A particle in a floor plan of seven rectangles

· A · ·
· B C D
E F G ·

The columns are 1, 1, 3 and 1 wide, and the rows, from the top, 1, 3 and 1 high. Bound the lowest eigenvalue λ of the continuum −∇² in the lettered region, with ψ = 0 on its walls. How much does λ rise when one rectangle is removed?

Bounds, including those on each rise, are rounded outwards (lower ones down, upper ones up). Gaps and rises come from the printed bounds.

Enlarging the region lowers λ, so the enclosing 6×5 box gives λ ≥ π²(1/36 + 1/25) ≥ 0.6689. Rounding it into a disc of the same area 21 also lowers it (Faber–Krahn), so λ ≥ 2.4048²π/21 ≥ 0.8651. Along a wall-to-wall chord of length ℓ, the kinetic energy is at least π²/ℓ² per unit probability. Summed over the axis-parallel chords through a point, 1/ℓ² is 1/25 + 1/25 = 2/25 in B and F; 1/25 + 1/16 = 41/400 in C and G; 1/25 + 1/9 = 34/225 in D; 1/25 + 1 = 26/25 in A and E. So λ ≥ 2π²/25 ≥ 0.7895.

The inscribed 4×4 rectangle BCFG gives λ ≤ π²/8 ≤ 1.234. A better trial state mixes the normalized ground states of two rectangles, each extended by zero: u₁ on BCFG (4×4, level 1.234) and u₂ on BCD (5×3, level 1.492). Where they overlap, (∫uᵢuⱼ, ∫∇uᵢ·∇uⱼ) is (0.828, 0.839) for u₁u₂. These are rounded to the safe side, and ψ = 5u₁ + 2u₂ has ∫ψ² ≥ 45.56 and ∫|∇ψ|² ≤ 53.598, so λ ≤ 1.177.

Hersch's method gives each shared edge its own number p, and adds p∫ψ² over that edge to the energy on one side and −p∫ψ² on the other, which changes nothing in total. Each rectangle then separates into intervals with these Robin coefficients at their ends (∞ at walls), and λ is at least the lowest rectangle's level. The table gives each interval's two coefficients and its ground state, with rounded constants and coordinates measured within the rectangle, and adds up the exact levels, each rounded down.

rectangle | x ends: ground state | y ends: ground state | level ≥
A | (∞, ∞): sin(πx) | (−2.98, ∞): sinh(2.96(1−y)) | 9.869 − 8.787 = 1.082
B | (∞, −0.78): sin(0.795x) | (0.47, 2.98): sin(0.658(3−y) + 0.22) | 0.631 + 0.432 = 1.063
C | (0.78, 1.01): sin(0.633(3−x) + 0.56) | (0.86, ∞): sin(0.798(3−y)) | 0.400 + 0.636 = 1.036
D | (−1.01, ∞): sinh(0.173(1−x)) | (∞, ∞): sin(πy/3) | −0.031 + 1.096 = 1.065
E | (∞, −2.98): sinh(2.96x) | (∞, ∞): sin(πy) | −8.787 + 9.869 = 1.082
F | (2.98, −0.91): sinh(0.619x + 0.21) | (∞, −0.47): sin(1.20y) | −0.384 + 1.431 = 1.047
G | (0.91, ∞): sin(0.806(3−x)) | (∞, −0.86): sin(0.639y) | 0.649 + 0.408 = 1.057

Hence λ ≥ 1.036, set by C. Subdividing tightens this. Each row below uses the optimal p on its grid for the lower bound, and Rayleigh–Ritz with piecewise biquadratic functions for the upper one. Graded parts grow as 1:3:5:… from both ends.

parts per side | numbers p | functions | lower | upper | gap/upper | time
1 | 7 | 15 | 1.041 | 1.088 | 4.3% | 5 ms
2 equal | 42 | 85 | 1.049 | 1.077 | 2.6% | 9 ms
4 equal | 196 | 393 | 1.058 | 1.073 | 1.4% | 20 ms
8 equal | 840 | 1681 | 1.0645 | 1.0709 | 0.60% | 60 ms
8 graded | 840 | 1681 | 1.0674 | 1.0703 | 0.27% | 60 ms
16 graded | 3472 | 6945 | 1.06927 | 1.07009 | 0.077% | 0.2 s

The certificate's 1.036 closes 83% of the gap between Faber–Krahn's 0.8651 and the upper bound 1.07009.

Removing a rectangle can only raise λ. The same method encloses the new level, here for five of the rectangles, favouring the well-occupied ones, beside the (uncertified) probability that each held before. Rises are measured from [1.06927, 1.07009].

removed | probability | lower | upper | rise
A | <0.1% | 1.071 | 1.073 | 0.085% to 0.35%
B, which cuts off A | 5.6% | 1.344 | 1.347 | 25% to 26%
C, which cuts off D | 84% | 7.961 | 7.998 | 643% to 648%
D | 2.8% | 1.225 | 1.226 | 14% to 15%
G | 7.0% | 1.480 | 1.481 | 38% to 39%